Bounds on the size of Ar¹⁶⁺ in its 2¹P state

Ar¹⁶⁺ has H = −½∇₁² − ½∇₂² − 18/r₁ − 18/r₂ + 1/r₁₂, in atomic units, in the continuum, with a fixed nucleus. ψ is its lowest ¹P state of odd parity, 2¹P. Enclose ⟨r₁ + r₂⟩ and ⟨r₁² + r₂²⟩, using Hylleraas trial functions φ: exponentials times polynomials in r₁, r₂ and r₁₂, integrated in interval arithmetic. Bounds are rounded outwards. Widths are taken from the printed bounds; other table entries, intermediate steps and diagnostics use unrounded values.

Temple's L is rounded down. The table's values of τ are rounded up.

Dropping the repulsion lowers every level, so the second ¹P level of Ar¹⁶⁺ is above the bare 1s3p energy, β = −162(1 + 1/9) = −180. The 286-term function has the energy U = −197.97792076 and variance 0.000379, so Temple gives L = U − 0.000379/17.98 ≈ −197.9779419.

φ = z₂ exp(−18r₁ − 8.5r₂) + (1 ↔ 2) has E ≈ −197.967935, so by Eckart its angle to the 2¹P state has tan θ ≤ τ = √((E − L)/(β − E)) = √(0.010007/17.968) ≈ 0.02360. Expanding ⟨ψ|A|φ⟩ about either state shows that their means differ by at most τ(Δ + Δ_ψ), with Δ and Δ_ψ the standard deviations of A in φ and ψ. For A ≥ 0, Cauchy–Schwarz also gives Weinhold's ⟨A⟩ ≥ (a − τΔ)²/(a(1 + τ²)). The gap limits Δ_ψ: Aψ holds the excitation energy ½⟨|∇A|²⟩, so Δ_ψ² ≤ ⟨|∇A|²⟩/(2(β − U)).

For A = r₁ + r₂, φ's direct term is 77/204 and its exchange term 0, so the mean is a ≈ 0.3775, with Δ = 0.1401. Here |∇A|² = 2, so Δ_ψ² ≤ 1/17.98, and ⟨A⟩ ≤ 0.3775 + 0.02360×(0.1401 + 0.2358) ≈ 0.3864. From below, ⟨A⟩ ≥ (0.3775 − 0.02360×0.1401)²/(0.3775×1.0006) ≈ 0.3706.

For A = r₁² + r₂², φ's direct term is 3529/31212 and its exchange term 0, so the mean is a ≈ 0.1131, with Δ = 0.09730. Here |∇A|² = 4A, so Δ_ψ² ≤ 0.1112X for the unknown X = ⟨A⟩. Then X ≤ 0.1154 + 0.007871√X, and X ≤ 0.1181. From below, ⟨A⟩ ≥ (0.1131 − 0.02360×0.09730)²/(0.1131×1.0006) ≈ 0.1084.

Each row takes the same L, and all terms up to a total degree, with the exponents (18, 8.5) from degree 1 and (20, 11) from degree 6. The coefficients minimize E, but at degree 1 they are then rounded to two digits:
degree | terms | seconds | E − L | τ | ⟨r₁ + r₂⟩ in φ | in ψ | ⟨r₁² + r₂²⟩ in φ | in ψ
0 | 1 | 0.68 (mostly shared set-up) | 0.0100 | 0.0236 | 0.3775 | [0.370, 0.387] | 0.1131 | [0.1084, 0.1181]
1 | 4 | 0.13 | 0.00441 | 0.0157 | 0.3787 | [0.374, 0.385] | 0.1140 | [0.1109, 0.1174]
2 | 10 | 0.22 | 0.00119 | 0.00814 | 0.3787 | [0.3764, 0.3818] | 0.1140 | [0.1123, 0.1157]
3 | 20 | 0.28 | 0.000316 | 0.00420 | 0.3787 | [0.3775, 0.3803] | 0.1139 | [0.1131, 0.1149]
4 | 35 | 0.51 | 0.000101 | 0.00238 | 0.37870 | [0.3780, 0.3796] | 0.11394 | [0.11347, 0.11445]
6 | 84 | 2.9 | 2.21×10⁻⁵ | 0.00111 | 0.37869 | [0.37838, 0.37912] | 0.11394 | [0.11372, 0.11418]
8 | 165 | 8.0 | 2.12×10⁻⁵ | 0.00109 | 0.37869 | [0.37838, 0.37911] | 0.11394 | [0.11372, 0.11417]
10 | 286 | 22 | 2.11×10⁻⁵ | 0.00109 | 0.37869 | [0.37838, 0.37911] | 0.11394 | [0.11372, 0.11417]

The last intervals are 0.19% and 0.39% of their middles wide. From degree 6 on, most of E − L is Temple's own gap U − L, so that only a better L would help much. The largest function's spreads are 0.140 and 0.0980, against the bounds on Δ_ψ of 0.236 and 0.113. What follows uses the last row. Without the repulsion, ⟨r₁² + r₂²⟩ would be 11/108, so the repulsion multiplies it by [1.1165, 1.1210]. The standard deviation of r₁ lies in [0.1446, 0.1460].